Temple's bound for Be₂He₂H₃¹⁴⁺ as a piece of the face-centred cubic lattice

Nuclei 1–7, of charges 2, 4, 1, 1, 4, 1, 2, are fixed at (0,0,1), (0,1,0), (0,2,1), (1,1,1), (1,2,2), (2,0,1) and (2,2,1), in units of 1/√2. An electron in ℝ³, at distances r₁, …, r₇ from them, has H = −½Δ − 2/r₁ − 4/r₂ − 1/r₃ − 1/r₄ − 4/r₅ − 1/r₆ − 2/r₇ in atomic units. We enclose its ground energy E from a trial function's mean ⟨H⟩ and variance σ².

Bounds are rounded outwards (lower ones down, upper ones up), and gaps come from the printed numbers. Each basis's ⟨H⟩ and Eckart's numerator are rounded up, and ρ and Eckart's denominator down.

The point group C₂ makes the sites within {1,7} and {2,5} equivalent. The distances, which the sums use unrounded, are
site | to 1 | to 2 | to 3 | to 4 | to 5 | to 6 | to 7 | others' charge/distance, summed | ⟨H⟩ in its 1s orbital
1 | 0 | 1 | 1.41 | 1 | 1.73 | 1.41 | 2 | 9.72 | −11.4
2 | 1 | 0 | 1 | 1 | 1.73 | 1.73 | 1.73 | 8.04 | −16.0
3 | 1.41 | 1 | 0 | 1 | 1 | 2 | 1.41 | 12.3 | −9.96
4 | 1 | 1 | 1 | 0 | 1 | 1 | 1 | 14.0 | −10.7
6 | 1.41 | 1.73 | 2 | 1 | 1.73 | 0 | 1.41 | 8.95 | −8.35

The ground state has no node, so the group leaves it unchanged, and all trial functions below are invariant too. If ρ is at most the next level of that symmetry, then ⟨(H−E)(H−ρ)⟩ ≥ 0, so E ≥ ⟨H⟩ − σ²/(ρ − ⟨H⟩) once ⟨H⟩ < ρ. Birman–Schwinger with N Sturmian shells on each of the 7 sites and a bounded tail certifies these floors under the first three such levels:
N | lowest | second | third | time
2 | −29.4 | −20.2 | −17.2 | 40 ms
4 | −19.8 | −13.6 | −11.7 | 70 ms
6 | −17.5 | −12.9 | −11.0 | 0.3 s
8 | −16.9 | −12.6 | −11.0 | 1.2 s
10 | −16.67 | −12.45 | −10.88 | 5.9 s
So take ρ = −12.5.

As a first trial function u, add up
e^(−12rᵢ²) for i = 1,7;
2e^(−1.5rᵢ²) + 10e^(−12rᵢ²) for i = 2,5;
2e^(−1.5r₄²).
With T = −½Δ and V = T − H, normalized u has ⟨T⟩ = 5.64, ⟨V⟩ = 21.40, ‖Tu‖² = 126.7, 2⟨Tu,Vu⟩ = 416.9 and ⟨V²⟩ = 607.1. So ⟨H⟩ is in [−15.77, −15.76] and σ² = ‖Hu‖² − ⟨H⟩² ≈ 126.7 − 416.9 + 607.1 − 248.5, from unrounded integrals, is at most 68.5, which gives E ≥ −15.77 − 68.5/3.26 ≥ −36.8.

Now give each site Gaussians with exponents 0.3×2.5ʲ, j = 0–31 for s, 1–10 for p, 1–6 for d and 2–4 for f, and keep their combinations of that symmetry; the interval integrals take 29 s. Temple uses the Ritz vector, and Lehmann's bound is Temple's maximized over the basis, which grows in j or in angular momentum, whichever gives the smaller σ². The split is the percentage of σ² within 0.03 of a site, from 0.03 to 0.3, and beyond 0.3 (uncertified).
basis | size | ⟨H⟩ | σ² ≤ | split | Temple | Lehmann | its gap/(−E)
s, j≤3 | 20 | −15.62 | 48.1 | 34/54/12 | −31.1 | −20.5 | 30%
s, j≤6 | 35 | −16.33 | 44.3 | 83/15/2 | −27.9 | −19.2 | 17%
s, j≤10 | 55 | −16.35 | 10.2 | 87/3/10 | −19.0 | −18.0 | 10%
s, j≤15 | 80 | −16.357 | 2.16 | 44/11/45 | −16.92 | −16.87 | 3.1%
sp, j≤15 | 170 | −16.450 | 0.977 | 92/2/6 | −16.70 | −16.64 | 1.2%
sp, j≤20 | 195 | −16.4506 | 0.174 | 57/8/35 | −16.495 | −16.489 | 0.23%
sp, j≤25 | 220 | −16.4506 | 0.0896 | 16/16/68 | −16.474 | −16.468 | 0.11%
spd, j≤25 | 334 | −16.45312 | 0.0136 | 72/6/22 | −16.4566 | −16.4562 | 0.019%
spd, j≤31 | 364 | −16.453127 | 0.00493 | 23/18/59 | −16.45438 | −16.45402 | 0.0054%
spdf, j≤31 | 433 | −16.453185 | 0.00137 | 50/11/39 | −16.45354 | −16.45349 | 0.0019%
In the last row Temple's bound is 0.00137/3.95 ≈ 0.00035 under ⟨H⟩, and beats the Sturmian floor −16.67.

Raising the top exponent from 279397 to 2.7×10⁷ divides σ² by 5.6 and lifts Temple's bound by 0.21, while the unrounded ⟨H⟩ moves by 1×10⁻⁷. A missing cusp costs variance in proportion to (charge × ψ)² at the site. The best ψ has |ψ| = 0.22 at {1,7}, |ψ| = 2.9 at {2,5}, |ψ| = 0.27 at {3}, |ψ| = 0.40 at {4} and |ψ| = 0.021 at {6}, which, counting every site, predicts shares of <1%, 100%, <1%, <1% and <1%; within 0.03 of the sites, the row sp, j≤15 has <1%, 100%, <1%, <1% and <1%. In the row s, j≤6, Lehmann's vector cuts Temple's error, measured from −16.453185, 4.2-fold although only 42% of it is the wanted state; 55% is the last row's second Ritz state, at −12.3.

Leaving out some of the 433 functions moves the two unrounded bounds as follows:
left out | ⟨H⟩ rises by | Lehmann falls by
j>10 | 0.00011 | 0.50
exponents up to 0.75 | 5.7×10⁻⁵ | 0.00021
p | 0.0062 | 0.045
d | 0.0017 | 0.0086
f | 5.8×10⁻⁵ | 0.00053
those on {1,7} | 0.0039 | 0.015
those on {2,5} | 1.1 | 0.96
those on {3} | 0.00089 | 0.011
those on {4} | 0.0020 | 0.012
those on {6} | 8.0×10⁻⁶ | 9.7×10⁻⁵

The second level's floor from N = 2, −20.2, is under E itself and can't serve as ρ. With ρ = −13.6 from N = 4, Temple's last gap would be 0.00048 in place of 0.00035. Ignoring symmetry, ρ couldn't exceed the first excited level, about −16.087 (uncertified), which would widen the gap at least 10-fold. Lehmann's method with two levels under ρ = −10.9 gives E ≥ −16.45341. Its floor for the second level of this symmetry, with the second Ritz value, puts that level in [−12.32682, −12.32623], which is [4.12636, 4.12718] above E. By Eckart's inequality, at most (⟨H⟩ − E)/(ρ − E) ≤ 0.00023/3.95 ≤ 5.9×10⁻⁵ of the last Ritz vector's squared norm lies outside the true state. Altogether −16.45341 ≤ E ≤ −16.453185.